Barta's bound for the XY model on an 18-site fragment of the honeycomb lattice

For 18 spins 1/2, H = Σ (SᵢˣSⱼˣ + SᵢʸSⱼʸ) over 21 bonds: 1–2, 2–3, 2–4, 3–5, 4–7, 5–6, 5–8, 6–9, 7–8, 7–10, 8–11, 9–12, 10–13, 11–12, 11–14, 12–15, 13–14, 14–16, 15–17, 16–17, 17–18. Bound the lowest energy E with total Sᶻ = 0, and the step from E to the lowest energy with Sᶻ = 1.

Bounds are rounded outwards (lower ones down, upper ones up) unless marked “about”, and the stars' minima are rounded down. Errors and the step's range come from the printed bounds.

Rotating the sublattice {1,3,4,6,8,10,12,14,17} by π about z (Marshall) makes every exchange element −1/2, so E ≥ min Hψ/ψ for any ψ > 0 on the 48,620 configurations with 9 spins down. If a counts antiparallel bonds, ψ = 1 has Hψ/ψ = −0.5a. As a is at most 21 and averages 21×2×9×9/(18×17) = 189/17, −10.5 ≤ E ≤ −5.558.

Take ψ = tᵃ with t = 1.19. Exchanging an antiparallel bond's spins adds −½t^(the change in a) to the diagonal energy. The worst configuration at each a:
a | configurations | down spins of the worst | Hψ/ψ
21 | 2 | {1,3,4,6,8,10,12,14,17} | −½(4t⁻² + 12t⁻³ + 5t⁻⁴) ≥ −6.220
19 | 10 | {1,3,4,8,9,10,12,14,17} | −½(t² + 2t⁻¹ + 5t⁻² + 8t⁻³ + 3t⁻⁴) ≥ −6.436
18 | 72 | {1,4,5,8,9,10,12,14,17} | −½(t + 2 + 3t⁻¹ + 5t⁻² + 6t⁻³ + t⁻⁴) ≥ −6.651
17 | 240 | {1,4,5,8,9,10,14,15,17} | −½(2t + 3 + 4t⁻¹ + 4t⁻² + 4t⁻³) ≥ −6.970
16 | 776 | {1,4,5,6,10,11,12,14,17} | −½(t² + t + 3 + 7t⁻¹ + 2t⁻² + 2t⁻³) ≥ −7.044
15 | 1984 | {1,4,5,6,10,11,14,15,17} | −½(t² + 2t + 5 + 6t⁻¹ + t⁻²) ≥ −7.273
14 | 3912 | {2,3,4,6,10,11,14,15,17} | −½(2t² + 3t + 3 + 5t⁻¹ + t⁻²) ≥ −7.156
13 | 6200 | {1,4,5,6,8,13,14,15,17} | −½(2t³ + 2t² + 5 + 4t⁻¹) ≥ −7.282
12 | 7928 | {1,5,6,7,8,13,14,15,17} | −½(2t³ + 3t² + t + 3 + 3t⁻¹) ≥ −7.165
11 | 8344 | {1,5,7,8,9,10,15,16,17} | −½(t⁴ + 2t³ + 3t² + 2t + 2t⁻¹ + t⁻²) ≥ −7.196
10 | 7432 | {2,3,4,6,11…15} | −½(t⁴ + 3t³ + 2t² + 2t + t⁻¹ + t⁻²) ≥ −6.910
9 | 5820 | {1,5,6,7,8,10,15,16,17} | −½(t⁴ + 4t³ + 4t²) ≥ −7.206
8 | 3496 | {2,3,4,9,11…15} | −½(t⁴ + 4t³ + 3t²) ≥ −6.498
7 | 1608 | {1,2,3,10…15} | −½(t⁴ + 6t³) ≥ −6.059
6 | 600 | {1,2,4,6,7,9,10,12,15} | −½(2t⁴ + 3t³ + t²) ≥ −5.242
5 | 166 | {4…9,11,12,15} | −½(t⁴ + 4t³) ≥ −4.373
4 | 24 | {1,2,3,5,6,8,9,11,12} | −½(2t⁴ + 2t³) ≥ −3.691
3 | 6 | {1…9} | −½(t⁴ + 2t³) ≥ −2.688
So E ≥ −7.282. Raising t worsens the row a = 13, and lowering it a = 15. Numerically, those values of a hold 19% and 17% of the true state's weight.

For comparison, a star of d bonds with Sᶻ = m has its lowest level at −Δ/4 − ½√((d+1)²/4 + (Δ² − 1)m²) if |m| ≤ (d − 1)/2, where Δ = 0 is the zz coupling. Its polarized states, at Δd/4, lie higher. H is the sum of the stars of 1, 2 and 3 bonds around {1,3,4,6,8,10,12,14,17}, with the minima −2/4, −½√(1.5² − 1×0.5²) and −4/4, so E ≥ −0.5 − 4×0.708 − 4×1 = −7.332.

The eigenvector certifies −6.31720 ≤ E ≤ −6.31719. Barta's and Rayleigh's bounds, each optimized, with parameters counted after symmetry and errors relative to that upper end:
  tᵃ (1 parameter): −7.274 (15%) and −6.156 (2.6%)
  a factor per bond (7 parameters, 0.2 s): −7.084 (12%) and −6.190 (2.0%)
  + pairs at distance 2 (16 parameters, 0.4 s): −6.680 (5.7%) and −6.285 (0.51%)
  + all pairs (42 parameters, 0.8 s): −6.466 (2.4%) and −6.3123 (0.077%)
Rayleigh's best t is about 1.257, and at its unrounded value Barta's bound is about −8.4.

With 8 spins down, such functions give [−6.403, −6.2402]. So by them alone the step lies between −6.403 + 6.3123 = −0.0907 and −6.2402 + 6.466 = 0.2258, which doesn't even show its sign. That sector's eigenvector certifies [−6.24634, −6.24633], and the two eigenvectors narrow the difference to [0.07085, 0.07087].